Frustration among 13 commuting Pauli strings on six qubits

Each site has a spin ½ with Pauli matrices X, Y, Z, and a string is a product of these. Using the relations among its commuting terms, find the lowest eigenvalue E₀ of
  (a) H = −Y₁Y₂ − X₃Z₄ − X₃X₅ + X₃Y₆ − Z₄X₅ − Z₄Y₆ − X₅Y₆ + X₁X₂X₃ − Z₁Z₂Z₄ − X₁X₂X₅ − Z₁Z₂X₅ + Y₁Y₂X₃Y₆ − Y₁Y₂Z₄X₅
  (b) H = −2Z₃Z₄ + 3Z₃Z₅ − 3Z₃Z₆ − 4Z₄Z₅ + 5Z₄Z₆ − 2Z₅Z₆ + 4Y₁Y₂Z₃ − 3X₁X₂Z₃ − 2X₁X₂Z₄ − 4Y₁Y₂Z₅ + 3Y₁Y₂Z₆ + 3X₁X₂Z₆ − 4Z₁Z₂Z₃Z₆
  (c) H = −3Y₁Y₂ − Y₃Z₄ + Y₃Z₅ − 2Y₃Z₆ − Z₄Z₅ − 3Z₄Z₆ − Z₅Z₆ − X₁X₂Y₃ − 2Z₁Z₂Y₃ + 2X₁X₂Z₄ − 3X₁X₂Z₅ − 3Y₁Y₂Y₃Z₄ − 2Y₁Y₂Z₄Z₆
  (d) H = X₁Z₂ + 3Z₃Z₄ + Z₃Z₅ − 2Z₃X₆ + 3Z₄Z₅ − 3Z₄X₆ − 2Z₅X₆ + 2Z₁X₂Z₃ − Y₁Y₂Z₄ − Z₁X₂Z₄ + 3Z₁X₂X₆ − 3X₁Z₂Z₃Z₄ + 2X₁Z₂Z₄X₆

(a) Give each string the sign that H favours: g₁ = Y₁Y₂, g₂ = X₃Z₄, g₃ = X₃X₅, g₄ = −X₃Y₆, g₅ = Z₄X₅, g₆ = Z₄Y₆, g₇ = X₅Y₆, g₈ = −X₁X₂X₃, g₉ = Z₁Z₂Z₄, g₁₀ = X₁X₂X₅, g₁₁ = Z₁Z₂X₅, g₁₂ = −Y₁Y₂X₃Y₆, g₁₃ = Y₁Y₂Z₄X₅. With the projectors uₖ = (1 − gₖ)/2,
  H = −13 + 2u₁ + 2u₂ + 2u₃ + 2u₄ + 2u₅ + 2u₆ + 2u₇ + 2u₈ + 2u₉ + 2u₁₀ + 2u₁₁ + 2u₁₂ + 2u₁₃.

Where a product is −1, at least one factor is −1. Among the frustrated products are
  g₂g₄g₆ = (−Z₄Y₆)(Z₄Y₆) = −1, so u₂ + u₄ + u₆ ≥ 1
  g₉g₁₀g₁₃ = (−Y₁Y₂Z₄X₅)(Y₁Y₂Z₄X₅) = −1, so u₉ + u₁₀ + u₁₃ ≥ 1
  g₇g₈g₁₁g₁₂ = (−X₁X₂X₃X₅Y₆)(Z₁Z₂X₅)(−Y₁Y₂X₃Y₆) = (Y₁Y₂X₃Y₆)(−Y₁Y₂X₃Y₆) = −1, so u₇ + u₈ + u₁₁ + u₁₂ ≥ 1
With weights 2, 2 and 2 they add up to 2u₂ + 2u₄ + 2u₆ + 2u₇ + 2u₈ + 2u₉ + 2u₁₀ + 2u₁₁ + 2u₁₂ + 2u₁₃ ≥ 6. No coefficient exceeds H's, so E₀ ≥ −13 + 6 = −7.

The strings g₁, g₂, g₃, g₄ and g₈ are independent, so some state has g₁ = g₂ = g₃ = g₄ = g₈ = 1. In it
  g₅ = g₂g₃ = 1
  g₆ = −g₂g₄ = −1
  g₇ = −g₃g₄ = −1
  g₉ = g₁g₂g₈ = 1
  g₁₀ = −g₃g₈ = −1
  g₁₁ = g₁g₃g₈ = 1
  g₁₂ = g₁g₄ = 1
  g₁₃ = g₁g₂g₃ = 1
It pays for g₆, g₇ and g₁₀, and has energy −13 + 2 + 2 + 2 = −7. The bounds meet, so E₀ = −7.

(b) Let g₁ = Z₃Z₄, g₂ = −Z₃Z₅, g₃ = Z₃Z₆, g₄ = Z₄Z₅, g₅ = −Z₄Z₆, g₆ = Z₅Z₆, g₇ = −Y₁Y₂Z₃, g₈ = X₁X₂Z₃, g₉ = X₁X₂Z₄, g₁₀ = Y₁Y₂Z₅, g₁₁ = −Y₁Y₂Z₆, g₁₂ = −X₁X₂Z₆, g₁₃ = Z₁Z₂Z₃Z₆. Then
  H = −42 + 4u₁ + 6u₂ + 6u₃ + 8u₄ + 10u₅ + 4u₆ + 8u₇ + 6u₈ + 4u₉ + 8u₁₀ + 6u₁₁ + 6u₁₂ + 8u₁₃.

Among the frustrated products are
  g₁g₂g₄ = (−Z₄Z₅)(Z₄Z₅) = −1, so u₁ + u₂ + u₄ ≥ 1
  g₃g₈g₁₂ = (X₁X₂Z₆)(−X₁X₂Z₆) = −1, so u₃ + u₈ + u₁₂ ≥ 1
  g₄g₅g₆ = (−Z₅Z₆)(Z₅Z₆) = −1, so u₄ + u₅ + u₆ ≥ 1
  g₅g₇g₉g₁₃ = (Y₁Y₂Z₃Z₄Z₆)(X₁X₂Z₄)(Z₁Z₂Z₃Z₆) = (−Z₁Z₂Z₃Z₆)(Z₁Z₂Z₃Z₆) = −1, so u₅ + u₇ + u₉ + u₁₃ ≥ 1
With weights 4, 6, 4 and 4 they add up to 4u₁ + 4u₂ + 6u₃ + 8u₄ + 8u₅ + 4u₆ + 4u₇ + 6u₈ + 4u₉ + 6u₁₂ + 4u₁₃ ≥ 18, so E₀ ≥ −42 + 18 = −24.

The strings g₁, g₂, g₃, g₇ and g₈ are independent, so some state has g₁ = −1, g₂ = g₃ = g₇ = g₈ = 1. In it
  g₄ = −g₁g₂ = 1
  g₅ = −g₁g₃ = 1
  g₆ = −g₂g₃ = −1
  g₉ = g₁g₈ = −1
  g₁₀ = g₂g₇ = 1
  g₁₁ = g₃g₇ = 1
  g₁₂ = −g₃g₈ = −1
  g₁₃ = g₃g₇g₈ = 1
It pays for g₁, g₆, g₉ and g₁₂, and has energy −42 + 4 + 4 + 4 + 6 = −24. The bounds meet, so E₀ = −24.

(c) Let g₁ = Y₁Y₂, g₂ = Y₃Z₄, g₃ = −Y₃Z₅, g₄ = Y₃Z₆, g₅ = Z₄Z₅, g₆ = Z₄Z₆, g₇ = Z₅Z₆, g₈ = X₁X₂Y₃, g₉ = Z₁Z₂Y₃, g₁₀ = −X₁X₂Z₄, g₁₁ = X₁X₂Z₅, g₁₂ = Y₁Y₂Y₃Z₄, g₁₃ = Y₁Y₂Z₄Z₆. Then
  H = −25 + 6u₁ + 2u₂ + 2u₃ + 4u₄ + 2u₅ + 6u₆ + 2u₇ + 2u₈ + 4u₉ + 4u₁₀ + 6u₁₁ + 6u₁₂ + 4u₁₃.

Among the frustrated products are
  g₁g₈g₉ = (−Z₁Z₂Y₃)(Z₁Z₂Y₃) = −1, so u₁ + u₈ + u₉ ≥ 1
  g₃g₄g₇ = (−Z₅Z₆)(Z₅Z₆) = −1, so u₃ + u₄ + u₇ ≥ 1
  g₅g₁₀g₁₁ = (−X₁X₂Z₅)(X₁X₂Z₅) = −1, so u₅ + u₁₀ + u₁₁ ≥ 1
With weights 2, 2 and 2 they add up to 2u₁ + 2u₃ + 2u₄ + 2u₅ + 2u₇ + 2u₈ + 2u₉ + 2u₁₀ + 2u₁₁ ≥ 6, so E₀ ≥ −25 + 6 = −19.

The strings g₁, g₂, g₃, g₄ and g₈ are independent, so some state has g₁ = g₂ = g₃ = g₄ = 1, g₈ = −1. In it
  g₅ = −g₂g₃ = −1
  g₆ = g₂g₄ = 1
  g₇ = −g₃g₄ = −1
  g₉ = −g₁g₈ = 1
  g₁₀ = −g₂g₈ = 1
  g₁₁ = −g₃g₈ = 1
  g₁₂ = g₁g₂ = 1
  g₁₃ = g₁g₂g₄ = 1
It pays for g₅, g₇ and g₈, and has energy −25 + 2 + 2 + 2 = −19. The bounds meet, so E₀ = −19.

(d) Let g₁ = −X₁Z₂, g₂ = −Z₃Z₄, g₃ = −Z₃Z₅, g₄ = Z₃X₆, g₅ = −Z₄Z₅, g₆ = Z₄X₆, g₇ = Z₅X₆, g₈ = −Z₁X₂Z₃, g₉ = Y₁Y₂Z₄, g₁₀ = Z₁X₂Z₄, g₁₁ = −Z₁X₂X₆, g₁₂ = X₁Z₂Z₃Z₄, g₁₃ = −X₁Z₂Z₄X₆. Then
  H = −27 + 2u₁ + 6u₂ + 2u₃ + 4u₄ + 6u₅ + 6u₆ + 4u₇ + 4u₈ + 2u₉ + 2u₁₀ + 6u₁₁ + 6u₁₂ + 4u₁₃.

Among the frustrated products are
  g₂g₃g₅ = (Z₄Z₅)(−Z₄Z₅) = −1, so u₂ + u₃ + u₅ ≥ 1
  g₄g₁₂g₁₃ = (X₁Z₂Z₄X₆)(−X₁Z₂Z₄X₆) = −1, so u₄ + u₁₂ + u₁₃ ≥ 1
  g₅g₆g₇ = (−Z₅X₆)(Z₅X₆) = −1, so u₅ + u₆ + u₇ ≥ 1
  g₆g₁₀g₁₁ = (Z₁X₂X₆)(−Z₁X₂X₆) = −1, so u₆ + u₁₀ + u₁₁ ≥ 1
  g₈g₉g₁₂ = (−X₁Z₂Z₃Z₄)(X₁Z₂Z₃Z₄) = −1, so u₈ + u₉ + u₁₂ ≥ 1
With weights 2, 4, 4, 2 and 2 they add up to 2u₂ + 2u₃ + 4u₄ + 6u₅ + 6u₆ + 4u₇ + 2u₈ + 2u₉ + 2u₁₀ + 2u₁₁ + 6u₁₂ + 4u₁₃ ≥ 14, so E₀ ≥ −27 + 14 = −13.

The strings g₁, g₂, g₃, g₄ and g₈ are independent, so some state has g₁ = g₂ = g₄ = g₈ = 1, g₃ = −1. In it
  g₅ = −g₂g₃ = 1
  g₆ = −g₂g₄ = −1
  g₇ = −g₃g₄ = 1
  g₉ = −g₁g₂g₈ = −1
  g₁₀ = g₂g₈ = 1
  g₁₁ = g₄g₈ = 1
  g₁₂ = g₁g₂ = 1
  g₁₃ = −g₁g₂g₄ = −1
It pays for g₃, g₆, g₉ and g₁₃, and has energy −27 + 2 + 6 + 2 + 4 = −13. The bounds meet, so E₀ = −13.